Testing whether energies add for a sextic potential in three dimensions

(a) A particle in three dimensions has H = −∇² + V with V = r⁶/4 + r⁴/2 − 9r² (ħ²/2m = 1). E₀ is its lowest energy. The ground state has no node, so work among radial states. Here ∇²ψ = ψ″ + 2ψ′/r, with weight r². Let e₁ and e₂ be the corresponding energies with V replaced by V₁ = r⁴/2 and by V₂ = r⁶/4 − 9r². Prove or refute the claim E₀ ≥ e₁ + e₂.
(b) As in (a), with V = r⁶/4 + 9r⁴ − 9r², V₁ = r⁶/8 − 9r² and V₂ = r⁶/8 + 9r⁴.

Bounds are rounded outwards (lower ones down, upper ones up). Percentages and bounds on e₁ + e₂ come from the rounded numbers as printed.

(a) Adding the two Hamiltonians counts the kinetic energy twice, so the claim is not automatic. For real W(r), integrating ‖ψ′ + Wψ‖² by parts gives H = A†A + U, with A = d/dr + W and U = V + div W − W², where div W = W′ + 2W/r (it is enough to treat ψ that vanish near r = 0). As A†A ≥ 0, H ≥ inf U, and a number lies under U if the difference can be written with no negative term.

For V₁. The state ψ = e^(−ar²/2) has ⟨rⁿ⁺²⟩/⟨rⁿ⟩ = (n + 3)/(2a), and kinetic energy 3a/2. So ⟨H⟩ = 3a/2 + 15/(8a²), which has a minimum near a = 1.36, and a = 3/2 gives e₁ ≤ 9/4 + 5/6 = 37/12 < 3.09.

For V₂. Take ψ = φ = r⁸ e^(−3r²/2), so that ψ′/φ = 8/r − 3r. Averaging over the normalized φ², ⟨rⁿ⁺²⟩/⟨rⁿ⟩ = (n + 19)/6, so ⟨1/r²⟩ = 6/17, ⟨r²⟩ = 19/6 and ⟨r⁶⟩ = 3059/72. Then
  kinetic = ⟨9r² − 48 + 64/r²⟩ = 57/2 − 48 + 384/17 = 105/34
  potential = ⟨r⁶/4 − 9r²⟩ = 3059/288 − 57/2 = −5149/288
and e₂ ≤ 105/34 − 5149/288 = −72413/4896 < −14.79.

For V. With W = br² + ar, U = r⁶/4 + (1/2 − b²)r⁴ − 2abr³ − (a² + 9)r² + 4br + 3a, and inf U is largest near a = −3.61 and b = 2.50. For W = 5r²/2 − 29r/8,
  div W = 10r − 87/8 and W² = 25r⁴/4 − 145r³/8 + 841r²/64
  U = r⁶/4 − 23r⁴/4 + 145r³/8 − 1417r²/64 + 10r − 87/8
  U + 87/8 = r(r − 3/2)²[(r − 3/2)²(r/4 + 167/112) + (1/112)(r − 17/2)²] + (1/4)r(r − 2)² ≥ 0
so E₀ ≥ −87/8 > −10.88.

So e₁ + e₂ ≤ −11.70 < −10.88 ≤ E₀, and the claim is true here. Numerically (uncertified) e₁ ≈ 3.016, e₂ ≈ −15.077 and E₀ ≈ −10.605, so the sum is off by 28% of the zero-point energy (5.20).

(b) For V₁. Take ψ = φ = r¹² e^(−3r²/2), so that ψ′/φ = 12/r − 3r. Averaging over the normalized φ², ⟨rⁿ⁺²⟩/⟨rⁿ⟩ = (n + 27)/6, so ⟨1/r²⟩ = 6/25, ⟨r²⟩ = 9/2 and ⟨r⁶⟩ = 899/8. Then
  kinetic = ⟨9r² − 72 + 144/r²⟩ = 81/2 − 72 + 864/25 = 153/50
  potential = ⟨r⁶/8 − 9r²⟩ = 899/64 − 81/2 = −1693/64
and e₁ ≤ 153/50 − 1693/64 = −37429/1600 < −23.39.

For V₂. The state ψ = e^(−ar²/2) has ⟨rⁿ⁺²⟩/⟨rⁿ⟩ = (n + 3)/(2a), and kinetic energy 3a/2. So ⟨H⟩ = 3a/2 + 105/(64a³) + 135/(4a²), which has a minimum near a = 3.58, and a = 4 gives e₂ ≤ 6 + 105/4096 + 135/64 = 33321/4096 < 8.14.

For V. With W = ar, U = r⁶/4 + 9r⁴ − (a² + 9)r² + 3a, and inf U is largest near a = 2.08. For W = 2r,
  div W = 6 and W² = 4r²
  U = r⁶/4 + 9r⁴ − 13r² + 6
  U − 5/4 = r⁶/4 + 9r⁴ − 13r² + 19/4 = (169/19)(r² − 19/26)² + r⁶/4 + 2r⁴/19 ≥ 0
so E₀ ≥ 5/4 = 1.25.

So e₁ + e₂ ≤ −15.25 < 1.25 ≤ E₀, and the claim is true here. Numerically (uncertified) e₁ ≈ −23.598, e₂ ≈ 7.936 and E₀ ≈ 3.499, so the sum is off by 335% of the zero-point energy (5.72).